Conserved strings in an Ising–XXZ model on a square

Each site has a spin ½ with Pauli matrices X, Y, Z, and a string is a product of these. Find the lowest eigenvalue E₀, and the next, of
  (a) H = −Z₁Z₂ − Z₁Z₄ − Z₂Z₃ − Z₃Z₄ + X₃X₄ + Y₃Y₄ + X₁X₂ + Y₁Y₂
  (b) H = 2Z₁Z₂ + 2Z₁Z₄ + 2Z₂Z₃ + 2Z₃Z₄ + X₃X₄ + Y₃Y₄ + X₁X₂ + Y₁Y₂
  (c) H = 3Z₁Z₂ + 3Z₁Z₄ + 3Z₂Z₃ + 3Z₃Z₄ + 2X₃X₄ + 2Y₃Y₄ + 2X₁X₂ + 2Y₁Y₂
  (d) H = −2Z₁Z₂ − Z₁Z₄ − Z₂Z₃ − 2Z₃Z₄ + X₁X₂ + Y₁Y₂ + X₃X₄ + Y₃Y₄

Lower bounds are rounded down. Percentages come from the rounded numbers as printed.

(a) A sum Σ aP of mutually anticommuting strings squares to Σ a², so it is at least −√(Σ a²). Splitting the terms into such groups,
  −Z₂Z₃ + Y₃Y₄ ≥ −√(1 + 1) = −√2
  X₃X₄ − Z₁Z₄ ≥ −√(1 + 1) = −√2
  X₁X₂ − Z₁Z₂ + Y₁Y₂ − Z₃Z₄ ≥ −4 (term by term)
and E₀ ≥ −4 − 2√2 ≥ −6.8285.

The independent strings q₁ = Z₁Z₂, q₂ = Z₃Z₄ and q₃ = X₁X₂X₃X₄ commute with each other and with every term, so each can be set to ±1. Since Z₂Z₃ = q₁q₂·Z₁Z₄, Y₃Y₄ = −q₂·X₃X₄, X₁X₂ = q₃·X₃X₄, Y₁Y₂ = −q₁q₃·X₃X₄, Z₁Z₂ = q₁, Z₃Z₄ = q₂,
  H = −q₁ − q₂ + (−1 − q₁q₂)Z₁Z₄ + (1 − q₂ + q₃ − q₁q₃)X₃X₄.
Here Z₁Z₄ and X₃X₄ anticommute. In a sector their sum is traceless, and gives a square root with either sign.

Each row is a sector. Its lowest level is the constant, if any, minus the length of each vector of coefficients.
q₁ q₂ q₃ | constant | coefficients of Z₁Z₄, X₃X₄ | lowest level
+ + + | −2 | (−2, 0) | −4
+ + − | −2 | (−2, 0) | −4
+ − + | 0 | (0, 2) | −2
+ − − | 0 | (0, 2) | −2
− + + | 0 | (0, 2) | −2
− + − | 0 | (0, −2) | −2
− − + | 2 | (−2, 4) | 2 − 2√5 ≈ −2.472
− − − | 2 | (−2, 0) | 0

Each choice of the q's and of the roots' signs holds one state. So E₀ = −4, with two states. The next level is 2 − 2√5, and the gap is 6 − 2√5 ≈ 1.5279. The first bound was 71% too low.

(b) Grouping the terms,
  2Z₂Z₃ + Y₃Y₄ ≥ −√(4 + 1) = −√5
  X₃X₄ + 2Z₁Z₄ ≥ −√(1 + 4) = −√5
  X₁X₂ + 2Z₁Z₂ + Y₁Y₂ + 2Z₃Z₄ ≥ −6 (term by term)
and E₀ ≥ −6 − 2√5 ≥ −10.4722.

As before,
  H = 2q₁ + 2q₂ + (2 + 2q₁q₂)Z₁Z₄ + (1 − q₂ + q₃ − q₁q₃)X₃X₄.

q₁ q₂ q₃ | constant | coefficients of Z₁Z₄, X₃X₄ | lowest level
+ + + | 4 | (4, 0) | 0
+ + − | 4 | (4, 0) | 0
+ − + | 0 | (0, 2) | −2
+ − − | 0 | (0, 2) | −2
− + + | 0 | (0, 2) | −2
− + − | 0 | (0, −2) | −2
− − + | −4 | (4, 4) | −4 − 4√2 ≈ −9.657
− − − | −4 | (4, 0) | −8

Each choice of the q's and of the roots' signs holds one state. So E₀ = −4 − 4√2 ≈ −9.6569, with one state. The next level is −8, and the gap is −4 + 4√2 ≈ 1.6569. The first bound was 8.4% too low.

(c) Grouping the terms,
  3Z₂Z₃ + 2Y₃Y₄ ≥ −√(9 + 4) = −√13
  2X₃X₄ + 3Z₁Z₄ ≥ −√(4 + 9) = −√13
  2X₁X₂ + 3Z₁Z₂ + 2Y₁Y₂ + 3Z₃Z₄ ≥ −10 (term by term)
and E₀ ≥ −10 − 2√13 ≥ −17.2112.

As before,
  H = 3q₁ + 3q₂ + (3 + 3q₁q₂)Z₁Z₄ + (2 − 2q₂ + 2q₃ − 2q₁q₃)X₃X₄.

q₁ q₂ q₃ | constant | coefficients of Z₁Z₄, X₃X₄ | lowest level
+ + + | 6 | (6, 0) | 0
+ + − | 6 | (6, 0) | 0
+ − + | 0 | (0, 4) | −4
+ − − | 0 | (0, 4) | −4
− + + | 0 | (0, 4) | −4
− + − | 0 | (0, −4) | −4
− − + | −6 | (6, 8) | −16
− − − | −6 | (6, 0) | −12

Each choice of the q's and of the roots' signs holds one state. So E₀ = −16, with one state. The next level is −12, and the gap is 4. The first bound was 7.6% too low.

(d) Grouping the terms,
  −Z₂Z₃ + X₃X₄ ≥ −√(1 + 1) = −√2
  −Z₁Z₄ + Y₃Y₄ ≥ −√(1 + 1) = −√2
  X₁X₂ − 2Z₁Z₂ + Y₁Y₂ − 2Z₃Z₄ ≥ −6 (term by term)
and E₀ ≥ −6 − 2√2 ≥ −8.8285.

Since Z₂Z₃ = q₁q₂·Z₁Z₄, Y₁Y₂ = −q₁·X₁X₂, X₃X₄ = q₃·X₁X₂, Y₃Y₄ = −q₂q₃·X₁X₂, Z₁Z₂ = q₁, Z₃Z₄ = q₂,
  H = −2q₁ − 2q₂ + (−1 − q₁q₂)Z₁Z₄ + (1 − q₁ + q₃ − q₂q₃)X₁X₂.
Here Z₁Z₄ and X₁X₂ anticommute. In a sector their sum is traceless, and gives a square root with either sign.

q₁ q₂ q₃ | constant | coefficients of Z₁Z₄, X₁X₂ | lowest level
+ + + | −4 | (−2, 0) | −6
+ + − | −4 | (−2, 0) | −6
+ − + | 0 | (0, 2) | −2
+ − − | 0 | (0, −2) | −2
− + + | 0 | (0, 2) | −2
− + − | 0 | (0, 2) | −2
− − + | 4 | (−2, 4) | 4 − 2√5 ≈ −0.472
− − − | 4 | (−2, 0) | 2

Each choice of the q's and of the roots' signs holds one state. So E₀ = −6, with two states. The next level is −2, and the gap is 4. The first bound was 47% too low.